The ³F terms of g¹⁴ with Coulomb repulsion on a sphere: a test of Hund's first rule by pair counting

14 electrons occupy the 18 states of one l = 4 shell, without spin–orbit coupling. With n_λ the number of pairs of orbital angular momentum λ,
H = 100 n₀ + 17 n₁ + 20 n₂ − 7 n₃ − n₄ − 17 n₅ − 6 n₆ − 18 n₇ + 20 n₈,
scaled and rounded from Coulomb repulsion on a sphere's surface, less its monopole part. Bound E, the lowest of the six ³F terms, and compare it with the term that Hund's rules pick.

Bounds are rounded outwards (lower ones down, upper ones up), the certificate's collected terms down, and the distance to Hund's term up. Gaps and percentages come from the printed numbers.

Hund's term ⁵N occurs once and contains the determinant with m = 4, …, −4 up and m = 4, 3, 2, 1, 0 down. That has n₀ = 5/9, n₁ = 5, n₂ = 25/9, n₃ ≈ 12.17, n₄ = 5, n₅ ≈ 20.02, n₆ = 65/9, n₇ ≈ 28.81 and n₈ = 85/9, so, from the unrounded numbers, E(⁵N) ≈ −607.43.

Minimizing ⟨H⟩ over mean n_λ ≥ 0, under conditions that every state obeys, bounds E from below. Of the 91 pairs, spin 1 makes Y = n₁ + n₃ + n₅ + n₇ = S(S + 1)/2 + 3·14·12/8 = 64 triplets. L = 3 fixes X = 2 n₁ + 6 n₂ + 12 n₃ + 20 n₄ + 30 n₅ + 42 n₆ + 56 n₇ + 72 n₈ at 12 + 14·12·20 = 3372. So E ≥ −1262.3, at n₅ = 673/13, n₆ = 27 and n₇ = 159/13. The squares of the charge and spin multipoles of rank k ≤ 8 can't be negative: G_k = 14 + 2 Σ R_k n_λ ≥ 0 and G′_k = 42 + 2 (Σ_(λ odd) − 3 Σ_(λ even)) R_k n_λ ≥ 0, with the 6j symbol R_k = 9(−1)^λ{4 4 λ; 4 4 k}. The four holes form pairs too. In a channel of w = 2λ + 1 (singlet) or 3(2λ + 1) (triplet) states, reordering the operators counts h_λ = n_λ + w(1 − 2·14/18) ≥ 0 of them, so n₀ ≥ 5/9, n₁ ≥ 5, n₂ ≥ 25/9, n₃ ≥ 35/3, n₄ ≥ 5, n₅ ≥ 55/3, n₆ ≥ 65/9, n₇ ≥ 25 and n₈ ≥ 85/9. With v particles unpaired (the seniority), the quasi-spin Casimir gives n₀ = (14 − v)(6 − v)/36. The levels divide into 1 with v = 2 and 5 with v = 4, so n₀ ≤ 4/3.

Each step imposes the violated condition that raises the bound most. Only the closest runners-up are named, and bounds come from the unrounded minima.
1. G₂ = 14 + (1540 n₀ + 1309 n₁ + 883 n₂ + 334 n₃ − 230 n₄ − 665 n₅ − 791 n₆ − 392 n₇ + 784 n₈)/770 is −64.7 there. Imposing G₂ ≥ 0 gives E ≥ −843.8, at n₃ ≈ 22.21, n₄ ≈ 22.67, n₇ ≈ 41.79 and n₈ ≈ 4.33. In its place, n₈ ≥ 85/9 would give −1005.8, G′₆ (which was −37) would give −1092.6 and n₁ ≥ 5 would give −1097.7.
2. G₄ = 14 + (2002 n₀ + 1001 n₁ − 299 n₂ − 949 n₃ − 467 n₄ + 581 n₅ + 721 n₆ − 784 n₇ + 196 n₈)/1001 is −49.5 there. Imposing G₄ ≥ 0 gives E ≥ −662.7, at n₁ ≈ 11.57, n₃ = 266/15, n₆ = 901/36, n₇ ≈ 34.69 and n₈ = 71/36. In its place, n₅ ≥ 55/3 would give −710.8, n₈ ≥ 85/9 would give −744.9 and G′₇ (which was −35) would give −756.9.
3. Imposing n₀ ≥ 5/9 gives E ≥ −628.4, at n₀ = 5/9, n₁ ≈ 11.09, n₃ ≈ 17.62, n₆ ≈ 24.72, n₇ ≈ 35.29 and n₈ ≈ 1.72. In its place, n₅ ≥ 55/3 would give −640.9.
4. Imposing n₅ ≥ 55/3 gives E ≥ −606.7, at n₀ = 5/9, n₁ ≈ 0.875, n₃ ≈ 26.29, n₅ = 55/3, n₆ ≈ 14.51, n₇ ≈ 18.50 and n₈ ≈ 11.94. In its place, n₈ ≥ 85/9 would give −612.0.
5. Imposing n₂ ≥ 25/9 gives E ≥ −602.2, at n₀ = 5/9, n₁ ≈ 1.56, n₂ = 25/9, n₃ ≈ 22.01, n₅ = 55/3, n₆ ≈ 13.45, n₇ ≈ 22.10 and n₈ ≈ 10.22. In its place, n₁ ≥ 5 would give −604.8.
6. Imposing n₁ ≥ 5 gives E ≥ −600.7, at n₀ = 5/9, n₁ = 5, n₂ = 25/9, n₃ ≈ 12.71, n₄ ≈ 7.36, n₅ = 55/3, n₆ ≈ 8.13, n₇ ≈ 27.96 and n₈ ≈ 8.17. In its place, G₇ (which was −12) would give −601.1.
7. Imposing n₈ ≥ 85/9 gives E ≥ −592.5, at n₀ = 5/9, n₁ = 5, n₂ = 25/9, n₃ ≈ 6.84, n₄ ≈ 14.13, n₅ ≈ 24.01, n₆ ≈ 0.0892, n₇ ≈ 28.15 and n₈ = 85/9.
8. Imposing n₃ ≥ 35/3 gives E ≥ −577.6, at n₀ = 5/9, n₁ = 5, n₂ = 25/9, n₃ = 35/3, n₄ ≈ 6.89, n₅ ≈ 21.96, n₆ ≈ 7.33, n₇ ≈ 25.37 and n₈ = 85/9. In its place, n₆ ≥ 65/9 would give −577.9.
Now all 25 hold. For a certificate, subtract the conditions with rounded multipliers, collect terms, and give all 91 pairs the lowest coefficient:
H ≥ H − 4.038 G₂ − 89.85 h₀ − 13.85 h₂ − 21.03 h₁ − 20.55 h₈ − 3.077 h₃ + 12.78 (Y − 64) + 0.09353 (X − 3372)
≥ −766.315 + 2.074 n₀ + 2.072 n₁ + 2.080 n₂ + 2.073 n₃ + 2.076 n₄ + 2.073 n₅ + 2.076 n₆ + 2.073 n₇ + 2.072 n₈
≥ −766.315 + 91·2.072 ≥ −577.8. The unrounded certificate, which isn't printed, proves the stronger −577.6.

The best ³F vector in 52 determinants, with n_λ ≈ 0.56, 5.01, 3.15, 12.40, 6.36, 20.64, 7.47, 25.94, 9.46, gives E ≤ −562.9. Its excess of 14.9 over −577.8 comes from the certificate's terms (multiplier times value in the unrounded state), led by 4.038·1.64 for G₂ (44%), 13.85·0.371 for h₂ (34%) and 3.077·0.736 for h₃ (15%). The other 7% is rounding and smaller terms. The linear program (5 ms) leaves a gap of 33% of 44.6, that vector's distance to ⁵N. For O cubic in the fermion operators, O†O + OO† ≥ 0 has no three-body part. These T1 and T2 conditions (0.2 s) raise the bound to −571.5 (gap 19%).
So 35.9 ≤ E − E(⁵N) ≤ 44.6, with the lower bound from the run with T1 and T2, whose own certificate isn't printed. The ³F terms obey Hund's first rule, as is proved from step 4 on.

Lower and upper bounds on the lowest term of each of these types, measured from ⁵N:
term | how many | linear program | + T1, T2 | at most
³P | 4 | 30.8 | 37.3 | 44.5
³D | 3 | 30.3 | 36.7 | 45.2
³F | 6 | 29.8 | 35.9 | 44.6
³G | 5 | 29.0 | 34.9 | 45.5
³H | 7 | 28.1 | 33.6 | 43.6
³I | 5 | 27.0 | 32.0 | 42.1
³K | 6 | 25.7 | 30.1 | 40.9
³L | 4 | 24.2 | 28.0 | 35.2
³M | 4 | 22.5 | 25.7 | 30.7